Ground state of 20 particles with the Riesz repulsion 1/r² on a prolate spheroid

20 identical classical particles lie on the spheroid ρ² + (z/2)² = 1 (ρ is the distance from the z axis). Each of the 190 pairs adds v = 1/r², with r the straight-line distance. Enclose the lowest energy E₀ over all configurations.

Bounds are rounded outwards (lower ones down, upper ones up). Gaps come from the printed bounds.

The tangent in r² at r = 2.9 gives v ≥ 0.23781 − 0.014139r² (rounded outwards). All points lie in a ball of squared radius 4, so Σ_pairs r² ≤ 1600, and E₀ ≥ 22.5. A regular 20-gon at ρ = 1 has the distances 0.313, 0.618, 0.908, 1.176, 1.414, 1.618, 1.782, 1.902, 1.975, 2. Unrounded, they give v = 10.2, 2.62, 1.21, 0.724, 0.500, 0.382, 0.315, 0.276, 0.256, 0.250, so E₀ ≤ 333.

The best of 600 numerical descents (point group C2h), with its particles grouped by place on the meridian, and with distances and energies from the unrounded positions:
particles | ρ | z | azimuths φ (°) | nearest r | Σv within
1 | 0.069 | 1.995 | 139 | 0.906 | 0
4 | 0.67 to 0.77 | 1.27 to 1.48 | 53 139 224 319 | 0.91 to 1.02 | 4.803
5 | 0.95 to 0.99 | 0.23 to 0.63 | 0 72 139 205 277 | 1.05 to 1.06 | 5.251
5 | 0.95 to 0.99 | −0.63 to −0.23 | 25 97 180 252 319 | 1.05 to 1.06 | 5.251
4 | 0.67 to 0.77 | −1.48 to −1.27 | 44 139 233 319 | 0.91 to 1.02 | 4.803
1 | 0.069 | −1.995 | 319 | 0.906 | 0
Pairs between rows add 58.364. The total, verified and rounded up, gives E₀ ≤ 78.48.

Let K(x, x′) = Σ_m K_m(s, s′) cos m(φ − φ′), s being the place on the meridian. If each K_m is a positive semidefinite form in a few functions of s, then Σ_ij K, with i = j included, is a sum of squares. Subtracting it and sharing the one-body terms among the pairs gives E₀ ≥ 190 min [v − 2K(x, x′) + W(x) + W(x′)] with W = −K(x, x)/19. With functions adapted to the trial configuration above, a semidefinite program picks K at sampled positions, and the minimum is then bounded rigorously on small cells that cover all positions. Its dual, the relaxed optimum, is a pair distribution that no configuration need have. The table gives its (uncertified) particle count and mean z in zones cut midway between the rows above. Gaps are relative to 20a|v′(a)| = 37.7, with a = 1.03 the median nearest distance.
functions for m = 0, 1, … | relaxed optimum | lower bound | gap | seconds
5 3 1 | 1.51 at 1.93, 2.1 at 1.56, 6.62 at 0.63, 6.17 at −0.67, 2.07 at −1.57, 1.53 at −1.92 | 66.1 | 33% | 6.3
7 4 3 1 | 1.48 at 1.92, 2.62 at 1.35, 6.14 at 0.59, 5.65 at −0.65, 2.6 at −1.33, 1.51 at −1.91 | 72.51 | 16% | 6.8
9 7 6 4 2 | 1.16 at 1.97, 4.34 at 1.3, 4.48 at 0.41, 4.7 at −0.43, 4.15 at −1.31, 1.17 at −1.97 | 77.95 | 1.4% | 8.0
13 10 9 8 6 4 2 1 | 0.98 at 2, 3.93 at 1.39, 5.09 at 0.48, 5.09 at −0.48, 3.93 at −1.39, 0.98 at −2 | 78.24 | 0.64% | 14
13 12 12 11 10 8 7 5 3 1 | 0.98 at 1.99, 4.02 at 1.38, 5.08 at 0.46, 4.93 at −0.48, 4.01 at −1.38, 0.98 at −1.99 | 78.30 | 0.48% | 27

Of the best kernel's gap of 0.18 (with shares from unrounded values), 22% is the trial's Σ_ij K, led by m = 5 (5%) and m = 2 (4%). Passing from sampled positions to whole cells loses 43%, and the rest is pairs above the minimum.

The number n of particles with |z| < 2 cos(5π/32) ≈ 1.764 is 18 in the trial and 18.04 in the best kernel's relaxed optimum. Once n is fixed, pairs with two, one or no particles there can have separate minima. For n = 18 a new kernel gives 153 × 0.412103 + 36 × 0.412126 + 1 × 0.412315 ≥ 78.30. One more kernel is made for n = 0 to 17 together and one for n = 19 to 20 together (80 s in all), and each n takes the best bound from any kernel, the earlier ones included:
n | E, at least
0 to 13 | 78.51
14 | 78.46
15 | 78.42
16 | 78.37
17 | 78.32
18 | 78.30
19 | 78.37
20 | 78.44
Bounds above 78.48 rule out all but n = 14 to 20 for a ground state. In all, 78.30 ≤ E₀ ≤ 78.48, a gap of 0.48% against the tangent's 148%.